A Delsarte–Yudin test of a regular simplex with 14 vertices with all antipodes as a ground state of exp(−2r)/r on S¹²

N = 28 classical particles lie on the unit sphere in ℝ¹³, and r is the chord between two. The energy E sums exp(−2r)/r over all 378 pairs, and E₀ is its minimum. The candidate is the vectors in ℝ¹⁴ with 1 entry 13 and 13 entries −1, normalized, in the hyperplane of zero sum, together with their negatives.

Bounds are rounded outwards (lower ones down, upper ones up). Unlike other decimals, differences from a bound (also as percentages) use its printed value.

Each has squared length 182. Moving j of the positive entries, in C(1, j) C(13, j) ways, lowers the dot product by 196j, so the inner product of the unit vectors is 1 − (14/13)j. The negatives repeat each count with the opposite sign.

Write exp(−2r)/r as f(t), with t = x·y = 1 − r²/2. The zonal polynomials of S¹² are P₁ = t, P₂ = (13t² − 1)/12, P₃ = (5t³ − t)/4, P₄ = (85t⁴ − 30t² + 1)/56, … Decimals are calculated from unrounded values, and then rounded.
t | partners n | f | P₂ | P₃ | P₄
−1 | 1 | 0.00915782 | 1 | −1 | 1
−1/13 | 13 | 0.0361953 | −1/13 | 41/2197 | 421/28561
1/13 | 13 | 0.0486056 | −1/13 | −41/2197 | 421/28561
So E/N = ½ Σ n f = 0.555785. The candidate's structure factors S_k = 1 + Σ n P_k are S₁ = 0, S₂ = 0, S₃ = 0, S₄ = 5236/2197, so it's a 3-design. Any configuration's S_k are sums of squares, and for h = Σ c_k P_k,
2E/N = 28c₀ − h(1) + Σ n (f − h) + Σ_(k≥1) c_k S_k.
A bound needs h ≤ f and c₁, c₂, … ≥ 0.

Interpolating f at its own −1, −1/13, −1/13, 1/13, 1/13 gives Newton coefficients 0.00915782, 0.0292906, 0.0399103, 0.0506735, 0.0577456, and h = 0.0505635 + 0.102571 P₁ + 0.11341 P₂ + 0.0902889 P₃ + 0.0380442 P₄. It proves E₀/N ≥ 0.51045, and misses the candidate by (c₄S₄)/2 ≈ 0.0453.

In an ideal 3-design, the 27 partners would have Σt = −1, Σt² = 15/13, Σt³ = −1. Gauss quadrature puts them at the roots of 91t² + 78t − 1, that is at −0.8698, 0.0126, with weights 1.52, 25.48. Let h touch f nearby. The divided differences of f at −4/5, −4/5, 0, 0 are
order 0: 0.0118527, 0.0118527, 0.0417941, 0.0417941
order 1: 0.0157863, 0.0374267, 0.0800028
order 2: 0.0270506, 0.0532201
order 3: 0.0327118
Newton's products expand as
t + 4/5 = 4/5 + P₁
(t + 4/5)² = 233/325 + (8/5) P₁ + (12/13) P₂
(t + 4/5)²t = 8/65 + (21/25) P₁ + (96/65) P₂ + (4/5) P₃
So h = 0.047901 + 0.0865452 P₁ + 0.0732827 P₂ + 0.0261695 P₃. The slack f − h = (t + 4/5)²t² f⁽⁴⁾(ξ)/24 is nonnegative, like every derivative of f. Hence E₀/N ≥ (28c₀ − h(1))/2 ≈ (28 × 0.047901 − 0.233898)/2, and
0.55366 ≤ E₀/N ≤ 0.55579.

These bounds differ by 0.00213, which is 1.4% of the 0.149 saved over random positions. Of the slack, 16.2% comes from t = −1, 30.8% from t = −1/13 and 53.0% from t = 1/13. The best of 100 numerical descents has the candidate's energy, to 0.01% of the gap, so its optimality is left open here.

Lower degrees give 0.526 (degree 1, contacts at −0.037) and 0.5515 (degree 2, contacts at −1, 0.006).